Partition function of an Ising spin glass on a wheel of 8 spokes

Spins σ = ±1 on sites a to i have H = −ΣJσσ′ over 16 bonds.
J = 1: ab, ad, ae, af, ag, cd, de, ef, fg, hi
J = −1: ac, ah, ai, bc, bi, gh
Bound ln Z at kT = 1.

Bounds are rounded outwards (lower ones down, upper ones up), and the gaps between them come from the printed numbers.

As a trial state, keep only the tree ab, ae, af, ag, ah, ai, bc, de. Correlations multiply along it, with t = tanh(1) = 0.7616, so the other bonds' J⟨σσ⟩ are: ac via b, t²; ad via e, t²; bi via a, t²; cd via bae, −t⁴; ef via a, t²; fg via a, t²; gh via a, t²; hi via a, t². Gibbs–Bogoliubov adds (7t² − t⁴)/T to 9 ln 2 + 8 ln cosh(1), so ln Z ≥ 13.432. Retuning the tree's correlations gives 14.943, with ah moving most, to −0.99.

If a random tree contains each bond with probability ρ, then H is the mean of tree models with couplings J/ρ, and convexity bounds ln Z from above. With the two trees
ag, ai, bc, cd, de, ef, fg, hi
ab, ac, ad, ae, af, ah, bi, gh
equally likely, ln Z ≤ 9 ln 2 + 8 ln cosh(2) ≤ 16.839. Over all 2,205 spanning trees, ρ is the effective resistance: 47/105 on ab, ac, ad, ae, af, ag, ah, ai; 58/105 on bc, bi, cd, de, ef, fg, gh, hi. That gives 16.851.

Any n sites can hold Σρ ≤ n − 1, and within that limit the best ρ evens out |J|/ρ. The densest part is the whole graph, with Σ|J| = 16 for eight tree bonds. So ln Z ≤ 9 ln 2 + 8 ln cosh(2) ≤ 16.839, whatever the signs.

Splitting Z by the relative signs of some spins merges them into one, which feels the sum of their fields. Each line bounds one branch's ln Z with its own best ρ, after any constant ΣJσσ′/T among the merged spins.
a = c: field 2d + e + f + g − h − i; −1 + 8 ln 2 + 6 ln cosh(2) + ln cosh(1) ≤ 12.929
a = −c: field 2b + e + f + g − h − i; 1 + 8 ln 2 + 6 ln cosh(2) + ln cosh(1) ≤ 14.929
a = c = g: field 2d + e + 2f − 2h − i; 7 ln 2 + 3 ln cosh(7/3) + 2 ln cosh(2) + ln cosh(1) ≤ 12.8845
a = c = −g: field 2d + e − i; −2 + 7 ln 2 + 2 ln cosh(2) + 4 ln cosh(1) ≤ 7.2372
a = −c = g: field 2b + e + 2f − 2h − i; 2 + 7 ln 2 + 3 ln cosh(7/3) + 2 ln cosh(2) + ln cosh(1) ≤ 14.8845
a = −c = −g: field 2b + e − i; 7 ln 2 + 2 ln cosh(2) + 4 ln cosh(1) ≤ 9.2372
a = c = g = i: field −b + 2d + e + 2f − h; −1 + 6 ln 2 + 3 ln cosh(7/3) + 2 ln cosh(1) ≤ 8.9751
a = c = g = −i: field b + 2d + e + 2f − 3h; 1 + 6 ln 2 + ln cosh(3) + 3 ln cosh(7/3) + ln cosh(1) ≤ 12.8507
a = c = −g = i: field −b + 2d + e + h; −3 + 6 ln 2 + 2 ln cosh(2) + 3 ln cosh(1) ≤ 5.1103
a = c = −g = −i: field b + 2d + e − h; −1 + 6 ln 2 + 2 ln cosh(2) + 3 ln cosh(1) ≤ 7.1103
a = −c = g = i: field b + e + 2f − h; 1 + 6 ln 2 + 2 ln cosh(2) + 3 ln cosh(1) ≤ 9.1103
a = −c = g = −i: field 3b + e + 2f − 3h; 3 + 6 ln 2 + 2 ln cosh(3) + 2 ln cosh(2) + ln cosh(1) ≤ 14.8614
a = −c = −g = i: field b + e + h; −1 + 6 ln 2 + 5 ln cosh(1) ≤ 5.3278
a = −c = −g = −i: field 3b + e − h; 1 + 6 ln 2 + ln cosh(3) + 4 ln cosh(1) ≤ 9.2034
The table sums Z over these branches and those of further splits, giving each its own retuned tree for the lower bound. The spins are picked greedily for the upper bound, in an untimed search. Gaps are relative to ln Z − 9 ln 2, which by enumeration is 8.744.
spins merged | ln Z ≥ | ln Z ≤ | gap | time
ac | 14.977 | 15.056 | 0.90% | 0.08 s
acg | 14.978 | 15.015 | 0.42% | 0.1 s
acgi | 14.979 | 14.996 | 0.19% | 0.1 s
acgie | 14.981 | 14.982 | 0.011% | 0.03 s

Of eight rings of 3 bonds, acd is frustrated; of eight rings of 4 bonds, abcd and acde are frustrated. Enumeration gives the levels −14 (×2), −12 (×4), −10 (×4), −8 (×16), … and ln Z = 14.982. Bethe's choice ρ = 1 gives 13.179, which the bounds already show to be too low. At other temperatures, without branching, ln Z is bounded as follows.
T | tree ≥ | exact | reweighted ≤
4 | 6.66 | 6.83 | 7.20
2 | 8.64 | 8.81 | 9.71
1/2 | 28.72 | 28.73 | 32.70
1/4 | 56.69 | 56.69 | 64.70